The saturation field of a Heisenberg magnet on an infinite decorated chain of four sites per cell

Site i has spin sᵢ and spin vector Sᵢ (ħ = 1). H is the sum of h over all shifts of the site numbers by multiples of 4. When −BΣᵢ Sᵢᶻ is added, the fully polarized state is a ground state exactly when B ≥ B*. Enclose B* for
  (a) h = S₁·S₂ + S₁·S₅ + S₂·S₃ + S₂·S₄ + S₂·S₅ + S₄·S₆ + S₄·S₇, with spin 5/2 on sites 1 and 2; 1/2 on sites 3 and 4
  (b) h = S₁·S₂ + S₁·S₅ + S₂·S₃ + S₂·S₄ + S₂·S₅ + S₄·S₆ + S₄·S₇, with spin 1/2 on site 1; 3/2 on sites 2, 3 and 4
  (c) h = S₁·S₂ + S₁·S₅ + S₂·S₃ + S₂·S₄ + S₂·S₅ + S₄·S₆ + S₄·S₇, with spin 1 on sites 1 and 2; 1/2 on sites 3 and 4
  (d) h = 2S₁·S₂ + 4S₁·S₅ + 2S₂·S₃ + 2S₂·S₄ + 2S₂·S₅ + S₄·S₆ + S₄·S₇, with all spins 1/2

Bounds are rounded outwards (lower ones down, upper ones up). Percentages come from the rounded numbers as printed.

(a) Put nᵢ = sᵢ − Sᵢᶻ ≥ 0 and let J be the couplings. Counted from the polarized state, the energy is Σ Jnᵢnⱼ + Σ (B − Σⱼ Jsⱼ)nᵢ plus the transverse exchange. With |A|² = A†A, that exchange is the cross part of W/2, where
  W = |S₂⁺ + S₄⁺|² + |S₁⁺ + S₂⁺ + S₅⁺|² + |S₄⁺ + S₆⁺ + S₇⁺|² + translates.
The rest of W is Σ κᵢSᵢ⁻Sᵢ⁺, and Sᵢ⁻Sᵢ⁺ = nᵢ(2sᵢ + 1 − nᵢ) ≤ 2sᵢnᵢ. Both W and Σ Jnᵢnⱼ are nonnegative and can be dropped. So no number of flips lowers the energy once B ≥ Σⱼ Jsⱼ + κᵢsᵢ at every site:
site | Σⱼ Jsⱼ | κᵢ | field
1 | 10 | 1 + 1 = 2 | 15
2 | 13/2 | 1 + 1 + 1 = 3 | 14
3 | 3 | 1 | 7/2
4 | 11/2 | 1 + 1 = 2 | 13/2
So B* ≤ 15.

One magnon, made by Σ uᵢSᵢ⁻, lowers the energy if B < Σ Jsᵢsⱼ(uᵢ − uⱼ)²/Σ sᵢuᵢ². With u = (1, 0, 0, 0), changing sign from cell to cell,
  B* ≥ [(25/2)·1² + (25/4)·2²]/[(5/2)·1²] = 15. The bounds meet, so B* = 15.

(b) Now
  W = (1/6)|4S₁⁺ + S₂⁺|² + (5/54)|2S₂⁺ + 3S₄⁺|² + (1/27)|3S₂⁺ + 4S₄⁺|² + (1/6)|S₂⁺ + 4S₅⁺|² + (1/18)|4S₄⁺ + 3S₆⁺|² + (1/9)|3S₁⁺ + S₂⁺ + 3S₅⁺|² + (1/3)|S₄⁺ + S₆⁺ + 3S₇⁺|² + translates.
It is enough that B reach these fields:
site | Σⱼ Jsⱼ | κᵢ | field
1 | 4 | 8/3 + 8/3 + 1 + 1 = 22/3 | 23/3
2 | 11/2 | 1/6 + 10/27 + 1/3 + 1/6 + 1/2 + 1/9 + 1/3 = 107/54 | 305/36
3 | 3 | 3 | 15/2
4 | 9/2 | 5/6 + 16/27 + 8/9 + 1/3 = 143/54 | 305/36
So B* ≤ 305/36.

With u = (−2, 4, 0, −3) in every cell,
  B* ≥ [(3/2)·6² + (9/4)·4² + (9/2)·7² + (9/4)·3²]/[(1/2)·2² + (3/2)·4² + (3/2)·3²] = 1323/158 ≥ 8.3734.

Hence 8.3734 ≤ B* ≤ 8.4723, a gap of 1.2% of the lower bound.

(c) Now
  W = (1/2)|S₂⁺ + 2S₄⁺|² + |S₁⁺ + S₂⁺ + S₅⁺|² + |S₄⁺ + S₆⁺ + S₇⁺|² + translates.
It is enough that B reach these fields:
site | Σⱼ Jsⱼ | κᵢ | field
1 | 4 | 1 + 1 = 2 | 6
2 | 7/2 | 1/2 + 1 + 1 = 5/2 | 6
3 | 3/2 | 1 | 2
4 | 5/2 | 2 + 1 = 3 | 4
So B* ≤ 6.

With u = (1, 0, 0, 0), changing sign from cell to cell,
  B* ≥ [2·1² + 2²]/[1²] = 6. The bounds meet, so B* = 6.

(d) Now
  W = 2|S₁⁺ + S₅⁺|² + |S₂⁺ + S₃⁺|² + 2|S₂⁺ + S₄⁺|² + 2|S₁⁺ + S₂⁺ + S₅⁺|² + |S₄⁺ + S₆⁺ + S₇⁺|² + translates.
It is enough that B reach these fields:
site | Σⱼ Jsⱼ | κᵢ | field
1 | 6 | 2 + 2 + 2 + 2 = 8 | 10
2 | 9/2 | 1 + 2 + 2 + 1 = 6 | 15/2
3 | 3/2 | 1 + 1 = 2 | 5/2
4 | 2 | 2 + 1 = 3 | 7/2
So B* ≤ 10.

With u = (1, 0, 0, 0), changing sign from cell to cell,
  B* ≥ [1² + 2²]/[(1/2)·1²] = 10. The bounds meet, so B* = 10.